A moment hierarchy for spins 1 on a polyhedron of 6 triangles, 6 quadrilaterals and 6 hexagons

All 23 sites have spin s = 1. H = Σ J Sᵢ·Sⱼ over 39 bonds:
J = 1 on the path 1–2–…–23, 1–11, 1–16, 2–11, 3–16, 4–7, 5–19, 6–19, 7–10, 8–22, 9–11, 11–13, 12–21, 14–21, 15–18, 17–19, 19–23, 20–23
It has 9.4×10¹⁰ states and 6 site symmetries. Enclose its ground-state energy E₀.

Bounds are rounded outwards (lower ones down, upper ones up). Gaps and percentages come from the printed bounds.

Luttinger–Tisza. As a matrix, J + diag(μ) ⪰ 0 for μ = 2.05 on {1,6,10,12,17,20}, 2.08 on {2,5,9,13,18,23}, 2.8 on {3,4,8,14,15,22}, 3.77 on {7,16,21} and 2.24 on {11,19}. Then H + ½Σ μSᵢ² is a sum of squares, and E₀ ≥ −½Σ μ s(s+1) = −½(6×2.05×2 + 6×2.08×2 + 6×2.8×2 + 3×3.77×2 + 2×2.24×2) ≥ −57.370. With s² instead, unentangled states have ⟨H⟩ ≥ −28.685.

Or split H into solvable pieces and their symmetry images, and add up the minima. S(A) sums the spins on the sites A:
  0.5 S₃·S(2,4,16) ≥ −0.5×1×(3 + 1) = −2 [6 images]
  0.5 S(1,2,11)² ≥ 0; likewise S(5,6,19)², S(9,10,11)², S(11,12,13)², S(17,18,19)² and S(19,20,23)²
  0.5 S₃·S(2,16) ≥ −0.5×1×(2 + 1) = −1.5; likewise S₄·S(5,7), S₈·S(7,9), S₁₄·S(13,21), S₁₅·S(16,18) and S₂₂·S(21,23)
  S₇·S(6,10) ≥ −1×(2 + 1) = −3; likewise S₁₆·S(1,17) and S₂₁·S(12,20)
Pairs in several pieces get their full J: 2×0.5 = 1 on 2–3, 3–4, 3–16 (and pairs equivalent by symmetry). Subtract the squares' s(s+1) terms, 9×2 = 18. So E₀ ≥ −6×2 − 6×1.5 − 3×3 − 18 = −48. Luttinger–Tisza's optimum would make S₇·S(6,10) ≈ −3.86, below its minimum.

Singlets on 2–3, 4–7, 5–6, 8–22, 9–10, 11–12, 13–14, 15–18, 16–17, 19–23, 20–21 give E₀ ≤ −11×2 = −22.

Matrix-product states of spin 0 keeping 10, 30, 100 and 300 multiplets (48 s) certify E₀ ≤ −36.556, −37.026, −37.299 and −37.366. From below, minimize ⟨H⟩ over moments that obey ⟨O†O⟩ ≥ 0 for O in a growing span of operators, and two commutator conditions that any ground state meets. Quadratics are Sᵢ·Sⱼ, Sᵢ×Sⱼ and the symmetric traceless tensors SᵢᵃSⱼᵇ (also with i = j). Gaps are relative to the best trial energy, −37.366:
  the identity and the 23 spins, which is Luttinger–Tisza with the best μ (48 moments, <0.1 s): E₀ ≥ −57.212, gap 53%
  + quadratics on the 39 bonds (590 moments, 0.4 s): E₀ ≥ −40.120, gap 7.4%
  + ⟨[H, Sᵢ·Sⱼ×Sₖ]⟩ = 0 on connected sites, where it needs no new moments (590 moments, 0.3 s): no gain at this precision
  + ⟨[O†, [H, O]]⟩ ≥ 0 on bonds (607 moments, 0.7 s): E₀ ≥ −40.093, gap 7.3%
So −1.7432 ≤ E₀/23 ≤ −1.6246. Entanglement gains at least −28.685 + 37.366 = 8.681, and the enclosure's width, 2.727, is 31% of that.

The quadratics gain 17.092 in reaching −40.120. That bound falls to −42.200 (12% of the gain lost) without Sᵢ·Sⱼ, falls to −52.309 (71% of the gain lost) without Sᵢ×Sⱼ and barely changes without the tensors.

Uncertified mean ⟨Sᵢ·Sⱼ⟩ in the last relaxation (trial state in brackets), for 57 of the 253 pairs:
  distance 1: −1.103 (−1.118) on 6 pairs like 1–2, −0.678 (−0.425) on 6 pairs like 1–11, −1.256 (−1.222) on 6 pairs like 1–16, −1.383 (−1.322) on 6 pairs like 2–3, −0.550 (−0.523) on 6 pairs like 2–11, −1.202 (−1.169) on 3 pairs like 3–4, −1.110 (−1.035) on 6 pairs like 3–16
  distance 2: 0.882 (0.786) on 6 pairs like 1–3
  distance 3: −0.608 (−0.543) on 6 pairs like 1–4
  distance 4: 0.524 (0.344) on 6 pairs like 1–5
The pieces' gap of 28% arises as the trial state's unrounded correlations give 0.5 S₃·S(2,4,16) ≈ −1.76 against −2, 0.5 S(1,2,11)² ≈ 0.94 against 0, 0.5 S₃·S(2,16) ≈ −1.18 against −1.5 and S₇·S(6,10) ≈ −2.44 against −3.

With ⟨H⟩ at most the trial energy, quadratics and commutators certify that in any ground state ⟨Sᵢ·Sⱼ⟩, averaged over the 6 pairs like 1–11, is in [−1.301, 0.476], which leaves its sign open. Likewise S(S+1) ≤ 71.1, so the total spin is at most 7.